A strict-correlation bound on the ground state of six electrons hopping on 7 sites of a kagome lattice

A finite lattice model has six spin-½ electrons, at most two per site. Along two unit vectors at 60°, the sites are A (1,0), B (3,0), C (0,1), D (1,1), E (2,1), F (1,2), G (0,3):

   A   B
  C D E
     F
    G

The Coulomb pair energy 60/r is rounded to w = 60, 35, 30, 23, 20 at squared distances r² = 1, 3, 4, 7, 9. A pair on one site has w = 120. A uniform field, adding 12 per unit of the first coordinate, gives the rounded site energies v = A 12, B 36, C 0, D 12, E 24, F 12, G 0. With n_i counting the particles on site i, the Hamiltonian is Ĥ = T + Σ v_i n_i + W, where W is the total repulsion and T hops with amplitude −t = −20 along the bonds AC, AD, BE, CD, DE, DF, EF, FG. E₀ is its lowest eigenvalue.

Bounds are rounded outwards (lower ones down, upper ones up). Gaps come from the printed numbers.

The pair energies are
    A   B   C   D   E   F   G
A 120  30  60  60  35  30  23
B     120  23  35  60  30  20
C         120  60  30  35  30
D             120  60  60  35
E                 120  60  30
F                     120  60
G                         120

Upper bounds. Without hopping, the best configuration (list of occupied sites) is ABCEGG, with repulsion 564 and site energy 72, so E₀ ≤ 636. A trial vector from diagonalizing 1225 states of least |S_z| gives E₀ ≤ 528.13, with ⟨n⟩ = A 0.85, B 1.09, C 0.97, D 0.32, E 0.74, F 0.61, G 1.42. Gaps are relative to the 107.87 that hopping gains.

Lower bounds. For any potential u, Ĥ = (T + Σ (v_i + u_i) n_i) + (W − Σ u_i n_i). The first part describes free fermions, and is at least the sum of its lowest filled levels, which are rounded down here. The second is classical, and is at least its minimum over the 357 configurations.
1. Take u = 0. The filled levels sum to −2·42.11 − 2·17.88 + 2·1.84 = −116.30. The classical minimum is 556, at ABCEFG. So E₀ ≥ 439.70 (gap 82%).
2. Take u = −v, which leaves bare hopping. The filled levels sum to −2·53.88 − 2·26.60 − 2·12.37 = −185.70. The classical minimum is 564 + 72 = 636, at ABCEGG. So E₀ ≥ 450.30 (gap 72%).
3. Take the mean field of the trial occupations, Σ_{j≠i} w_ij ⟨n_j⟩ + 60⟨n_i⟩, rounded and shifted: u = (22, 0, 24, 81, 51, 62, 10). The filled levels sum to −2·2.57 + 2·4.24 + 2·25.50 = 54.34. The classical minimum is 556 − 169 = 387, at ABCEFG. So E₀ ≥ 441.34 (gap 80%).
4. Maximize over u, which is Kohn–Sham theory with the strictly correlated functional, and round: u = (0, 2, 8, 60, 25, 33, 34). The filled levels sum to −2·20.98 + 2·6.29 + 2·26.26 = 23.14. The classical minimum is 591 − 137 = 454, at ABCDFG (tied with ABCEFG). So E₀ ≥ 477.14 (gap 47%).

Before u is rounded, mixtures of the free ground states and of the classical minima share one density, A 0.84, B 1.00, C 1.00, D 0.31, E 0.84, F 0.84, G 1.16 (uncertified; rounding makes them total 5.99). The determinant of the filled levels is itself a trial state, with energy at most 560.3. The gap of 50.99 has two sources: the trial vector lies 18.33 above step 4's sum of levels and 32.66 above its classical minimum. Eight of the vector's likeliest configurations are
configuration | repulsion W | Σu | W − Σu above its minimum | probability
ABCEFG | 556 | 102 | 0 | 0.189
ABCEGG | 564 | 103 | 7 | 0.152
ABBCFG | 564 | 79 | 31 | 0.049
BCCEFG | 616 | 110 | 52 | 0.039
ABCDFG | 591 | 137 | 0 | 0.037
BCCEGG | 626 | 111 | 61 | 0.031
BCDEGG | 618 | 163 | 1 | 0.031
ABCFGG | 594 | 111 | 29 | 0.031

Changing the hopping, with u optimized anew and each gap relative to that hopping's gain:
t | E₀ ≥, with u = 0 | E₀ ≥, best u | E₀ ≤ | gap
1 | 576.7 | 631.08 | 635.28 | 583%
3 | 567.8 | 617.69 | 630.74 | 248%
10 | 521.4 | 562.10 | 597.87 | 94%
20 | 439.7 | 477.14 | 528.13 | 47%
30 | 352.0 | 389.65 | 448.04 | 31%
100 | −289.6 | −246.15 | −172.49 | 9.1%